Bounds on the lowest ²E′ and ⁴A₂′ levels of three electrons on three charges 3/2 (equilateral triangle, R = 2 bohr)

Three electrons move in the continuum around fixed point charges: X(1), X(2) and X(3) form an equilateral triangle of side R, where R = 2. In atomic units Ĥ = h₁ + h₂ + h₃ + 1/r₁₂ + 1/r₁₃ + 1/r₂₃, with h = −∇²/2 − (3/2)/r_X(1) − (3/2)/r_X(2) − (3/2)/r_X(3). Energies omit the Coulomb energy among the centres, 3·(9/4)/2 = 3.375. The point group is D3h, with X(1) at (1.15, 0, 0), X(2) at (−0.58, 1.00, 0) and X(3) at (−0.58, −1.00, 0). In each of the sectors ²E′ (transforming like x) and ⁴A₂′ (transforming like y(3x² − y²)), the levels are E₀ ≤ E₁ ≤ …, with each multiplet counted once. Enclose E₀.

Bounds are rounded outwards (lower ones and ρ down, upper ones up). Percentage gaps come from the printed numbers.

The simplest bound unites the centres. With the hydrogen-like g_A = −∇²/2 − 4.5/r_A, h = (1/3)g_X(1) + (1/3)g_X(2) + (1/3)g_X(3), so dropping the repulsion and filling each g's shells gives at least −22.78125 for doublets (1s² 2s) and −15.1875 for quartets (1s 2s 2p). The states of h below −0.54 are counted by the eigenvalues above 1 of its Birman–Schwinger kernel. Expanding that in 1518 Sturmians, with a bound on the rest, shows that eigenvalue number 29 is at most 0.956, so there are only 28: 6×a₁′ + 6×e′ + 3×a₂″ + 3×e″ + a₂′. Gaussian orbitals |i⟩ approximate those, and a₂″ + 2×a₁′ + 2×e′ + e″ more allow for correlation. Bounds on their residuals prove h ≥ Σ eᵢ|i⟩⟨i| − 0.54(1 − P), where P projects on all 37. These are the main ones used below, with their radius about the centre of charge and their e:

orbital | √⟨r²⟩ | e
1a₁′ | 1.28 | −2.9800
1e′ | 1.56 | −2.3116
1a₂″ | 1.99 | −1.5648
2a₁′ | 2.78 | −1.2701
2e′ | 2.5 | −1.2083
1e″ | 2.8 | −1.0220
3e′ | 3.5 | −0.9739
4e′ | 4.9 | −0.6591

Without repulsion a configuration has its bare energy, the sum of its e. Bazley's projection restores part of the repulsion: by Cauchy–Schwarz, 1/r₁₂ is at least the operator that is (Q r₁₂ Q)⁻¹ on a set Q of orbital pairs and 0 elsewhere. One use of it is to split Ĥ into pairs, as half the sum of hᵢ + hⱼ + 2/rᵢⱼ. Each term is then above −4.335 (³E′) as a triplet and −4.698 (¹A₁′) as a singlet. That gives (3/4)(−4.335 − 4.698) ≥ −6.775 for doublets, which have on average 3/2 pairs of each kind, and (3/2)(−4.335) ≥ −6.503 for quartets, whose three pairs are all triplets. With the three projected repulsions kept together, a state with an electron outside P is only known to lie above the other two electrons' bound plus that electron's −0.54. That is a ceiling on the bounds, at −5.282 − 0.54 = −5.822 for doublets and −4.801 − 0.54 = −5.341 for quartets. With all pairs in Q, the sectors with the lowest bounds are:

sector | lowest configuration | bare | configurations | E₀ ≥
²E′ | (1a₁′)² 1e′ | −2.9800 − 2.9800 − 2.3116 = −8.2716 | 2936 | −6.519
²A₂″ | (1a₁′)² 1a₂″ | −2.9800 − 2.9800 − 1.5648 = −7.5248 | 1452 | −5.939
²A₁′ | 1a₁′ (1e′)² | −2.9800 − 2.3116 − 2.3116 = −7.6032 | 1576 | −5.832
²A₂′ | 1a₁′ (1e′)² | −2.9800 − 2.3116 − 2.3116 = −7.6032 | 1352 | ceiling
²E″ | (1a₁′)² 1e″ | −2.9800 − 2.9800 − 1.0220 = −6.9820 | 2692 | ceiling
⁴A₂′ | 1a₁′ (1e′)² | −2.9800 − 2.3116 − 2.3116 = −7.6032 | 668 | −6.169
⁴E″ | 1a₁′ 1e′ 1a₂″ | −2.9800 − 2.3116 − 1.5648 = −6.8564 | 1272 | −5.490
⁴E′ | 1a₁′ 1e′ 2a₁′ | −2.9800 − 2.3116 − 1.2701 = −6.5617 | 1314 | −5.369
⁴A₁′ | 1a₁′ 1e′ 2e′ | −2.9800 − 2.3116 − 1.2083 = −6.4999 | 654 | ceiling
⁴A₂″ | 1a₁′ 1e′ 1e″ | −2.9800 − 2.3116 − 1.0220 = −6.3136 | 656 | ceiling

The next bare energies in ²E′ are 1a₁′ (1e′)² at −7.6032, (1a₁′)² 2e′ at −7.1683 and (1e′)³ at −6.9348. The next bare energies in ⁴A₂′ are 1a₁′ 1e′ 2e′ at −6.4999, 1a₁′ 1e′ 3e′ at −6.2655 and 1a₁′ 1e′ 4e′ at −5.9507. With Q limited to pairs of the lowest orbitals (18 s in all), the ceiling and the first two levels' bounds are:

orbitals | ²E′ ceiling | E₀ ≥ | E₁ ≥ | ⁴A₂′ ceiling | E₀ ≥ | E₁ ≥
3 | −5.870 | −6.621 | −6.538 | −5.376 | −6.252 | −6.045
4 | −5.867 | −6.618 | −6.536 | −5.376 | −6.252 | −6.045
5 | −5.853 | −6.602 | −6.521 | −5.368 | −6.241 | −6.036
8 | −5.852 | −6.588 | −6.286 | −5.363 | −6.225 | −5.797
13 | −5.848 | −6.575 | −6.000 | −5.359 | −6.212 | −5.478
18 | −5.844 | −6.568 | −5.990 | −5.356 | −6.205 | −5.430
28 | −5.843 | −6.563 | −5.985 | −5.354 | −6.201 | ceiling
32 | −5.829 | −6.541 | −5.962 | −5.347 | −6.184 | ceiling
37 | −5.822 | −6.519 | −5.934 | −5.341 | −6.169 | ceiling

For a normalized ψ of K symmetrized correlated Gaussians, λ = ⟨Ĥ⟩ is an upper bound and r = (Ĥ − λ)ψ is the residual. If λ < ρ ≤ E₁, then (Ĥ − E₀)(Ĥ − ρ) ≥ 0, which gives Temple's E₀ ≥ λ − ‖r‖²/(ρ − λ). Even with half its kinetic energy, h is certified to stay above −4.2. So with T the electrons' kinetic energy and any s > 0, Ĥ + c ≥ (T + s)/2 for c = 12.6 + s/2. Dividing the product by Ĥ + c discounts the residual's short wavelengths, and gives the weighted bound E₀ ≥ λ − μ(ρ + c)/(ρ − λ) for a certified μ ≥ 2⟨r|(T + s)⁻¹|r⟩. Both norms are rounded up far enough to cover the rounding of λ.

²E′ has ρ = −5.934, s = 2 and c = 13.6:

K | λ | ‖r‖² | μ | Temple's bound | weighted bound | seconds
2 | −6.313 | 3.74 | 0.222 | −16.19 | −10.804 | 0.2
4 | −6.398 | 3.20 | 0.125 | −13.30 | −8.464 | 0.4
8 | −6.445 | 2.60 | 0.0635 | −11.54 | −7.398 | 0.9
16 | −6.467 | 1.69 | 0.0264 | −9.64 | −6.847 | 2.5
32 | −6.477 | 1.02 | 0.00831 | −8.36 | −6.595 | 9.3
64 | −6.4800 | 0.589 | 0.00238 | −7.56 | −6.5135 | 35
128 | −6.48087 | 0.283 | 0.000567 | −6.999 | −6.48882 | 140

In the last row ρ − λ = 0.54687, so the weighted bound subtracts 0.000567·7.666/0.54687 ≤ 0.00795.

⁴A₂′ has ρ = −5.341, s = 2 and c = 13.6:

K | λ | ‖r‖² | μ | Temple's bound | weighted bound | seconds
2 | −6.083 | 4.40 | 0.132 | −12.02 | −7.553 | 0.2
4 | −6.126 | 2.84 | 0.0488 | −9.75 | −6.640 | 0.4
8 | −6.144 | 1.78 | 0.0156 | −8.37 | −6.305 | 1.1
16 | −6.1507 | 0.922 | 0.00435 | −7.29 | −6.1951 | 3.0
32 | −6.15248 | 0.534 | 0.000882 | −6.811 | −6.16146 | 11
64 | −6.15279 | 0.225 | 0.000180 | −6.430 | −6.15463 | 39
128 | −6.152852 | 0.106 | 3.43×10⁻⁵ | −6.284 | −6.153201 | 160

In the last row ρ − λ = 0.811852, so the weighted bound subtracts 3.43×10⁻⁵·8.259/0.811852 ≤ 0.000349.

Here are the lower bounds together. In brackets is each one's gap to the best upper bound, relative to the ionization energy (the ion's ground energy, from a separate trial function, less this level's upper bound: −5.264 + 6.480 = 1.216 for ²E′) and the mean electron repulsion (1.383 for ⁴A₂′).

method | ²E′ | ⁴A₂′
united centres | −22.782 (1341%) | −15.188 (653%)
bare | −8.2716 (147%) | −7.6032 (105%)
pairs | −6.775 (24%) | −6.503 (25%)
Bazley, 37 orbitals | −6.519 (3.1%) | −6.169 (1.2%)
Temple | −6.999 (43%) | −6.284 (9.5%)
weighted | −6.48882 (0.65%) | −6.153201 (0.025%)
E₀ ∈ | [−6.48882, −6.48087] | [−6.153201, −6.152852]

⁴A₂′ − ²E′ is in [0.327669, 0.335968], and the first row whose bound on ⁴A₂′ proves that order is "Bazley, 37 orbitals". Adding 3.375 for the centres puts ²E′ above −3.114, at least 0.261 above separated centres with one 1s electron on a charge 3/2, one 1s electron on another charge 3/2 and one 1s electron on another charge 3/2 (−9/8 − 9/8 − 9/8 = −3.375). Adding 3.375 for the centres puts ⁴A₂′ above −2.779, at least 0.596 above separated centres with one 1s electron on a charge 3/2, one 1s electron on another charge 3/2 and one 1s electron on another charge 3/2. The lowest doublet is ²E′, as the same methods give ²A₂″ ≥ −5.939, ²A₁′ ≥ −5.832 and at least −5.822 in every other sector. The lowest quartet is ⁴A₂′, as the same methods give ⁴E″ ≥ −5.490, ⁴E′ ≥ −5.369 and at least −5.341 in every other sector. The last trial functions have these means, which are not bounds (Σ runs over the electrons or their pairs, and equivalent centres are averaged):

state | kinetic energy | r₁₂ | Σ1/rᵢⱼ | Σ1/r_X(1)
²E′ | 3.337 | 2.23 | 1.608 | 2.539
⁴A₂′ | 4.047 | 2.42 | 1.383 | 2.574